Diamagnetism and the Landau bound combined

(a) A particle in the plane has H = Π² + V, where Π = p − A and ħ = 2m = 1. The field curl A is B = 8, and V = r⁴ + 3r². Enclose its lowest energy E₀ over all angular momenta.
(b) As in (a), with V = r⁴ + 4r².

Bounds are rounded outwards (lower ones down, upper ones up). Gaps and percentages come from the rounded numbers as printed.

(a) As [Π₁, Π₂] = iB, Π² − B is a square. By the diamagnetic inequality also Π² ≥ div W − W² for any radial field W, with div W = W′ + W/r. Mixing them in shares θ and 1 − θ gives H ≥ U = V + θB + (1 − θ)(div W − W²).

θ = 1 has U = r⁴ + 3r² + 8, and so E₀ ≥ 8.

θ = 0 with W = 2r has
  U = r⁴ + 3r² + (4 − 4r²) = r⁴ − r² + 4
  U − 15/4 = r⁴ − r² + 1/4 = (r² − 1/2)² ≥ 0
so E₀ ≥ 15/4 = 3.75.

θ = 9/10 with W = 6r has
  U = r⁴ + 3r² + (9/10)·8 + (1/10)(12 − 36r²) = r⁴ − 3r²/5 + 42/5
  U − 83/10 = r⁴ − 3r²/5 + 1/10 = (r² − 3/10)² + 1/100 ≥ 0
so E₀ ≥ 83/10 = 8.3.

Upper bound. Take A azimuthal, of size 4r. Radial states see the potential r⁴ + 19r². The state ψ = e^(−ar²/2) has ⟨rⁿ⁺²⟩/⟨rⁿ⟩ = (n + 2)/(2a), and kinetic energy a. So ⟨H⟩ = a + 2/a² + 19/a, which has a minimum near a = 4.46, and a = 9/2 gives E₀ ≤ 9/2 + 8/81 + 38/9 = 1429/162 < 8.821.

So 8.300 ≤ E₀ ≤ 8.821, a gap of 6.5% of ⟨Π²⟩ (8.05). Numerically (uncertified) E₀ ≈ 8.8204. On the same scale the lower bounds 8.000, 3.750 and 8.300 miss it by 10%, 63% and 6.5%, and the upper by 0.0075%.

(b) θ = 1 has U = r⁴ + 4r² + 8, and so E₀ ≥ 8.

θ = 0 with W = 2r has
  U = r⁴ + 4r² + (4 − 4r²) = r⁴ + 4
  U − 4 = r⁴ ≥ 0
so E₀ ≥ 4.

θ = 9/10 with W = 7r − r² has
  U = r⁴ + 4r² + (9/10)·8 + (1/10)(−r⁴ + 14r³ − 49r² − 3r + 14) = 9r⁴/10 + 7r³/5 − 9r²/10 − 3r/10 + 43/5
  U − 42/5 = 9r⁴/10 + 7r³/5 − 9r²/10 − 3r/10 + 1/5 = (r − 1/2)²(9r²/10 + 2r + 4/5) + 3r³/10 + 3r²/40 ≥ 0
so E₀ ≥ 42/5 = 8.4.

Upper bound. Take A azimuthal, of size 4r. Radial states see the potential r⁴ + 20r². The state ψ = e^(−ar²/2) has ⟨rⁿ⁺²⟩/⟨rⁿ⟩ = (n + 2)/(2a), and kinetic energy a. So ⟨H⟩ = a + 2/a² + 20/a, which has a minimum near a = 4.57, and a = 9/2 gives E₀ ≤ 9/2 + 8/81 + 40/9 = 1465/162 < 9.0433.

So 8.4000 ≤ E₀ ≤ 9.0433, a gap of 8.0% of ⟨Π²⟩ (8.07). Numerically (uncertified) E₀ ≈ 9.04189. On the same scale the lower bounds 8.0000, 4.0000 and 8.4000 miss it by 13%, 62% and 8.0%, and the upper by 0.017%.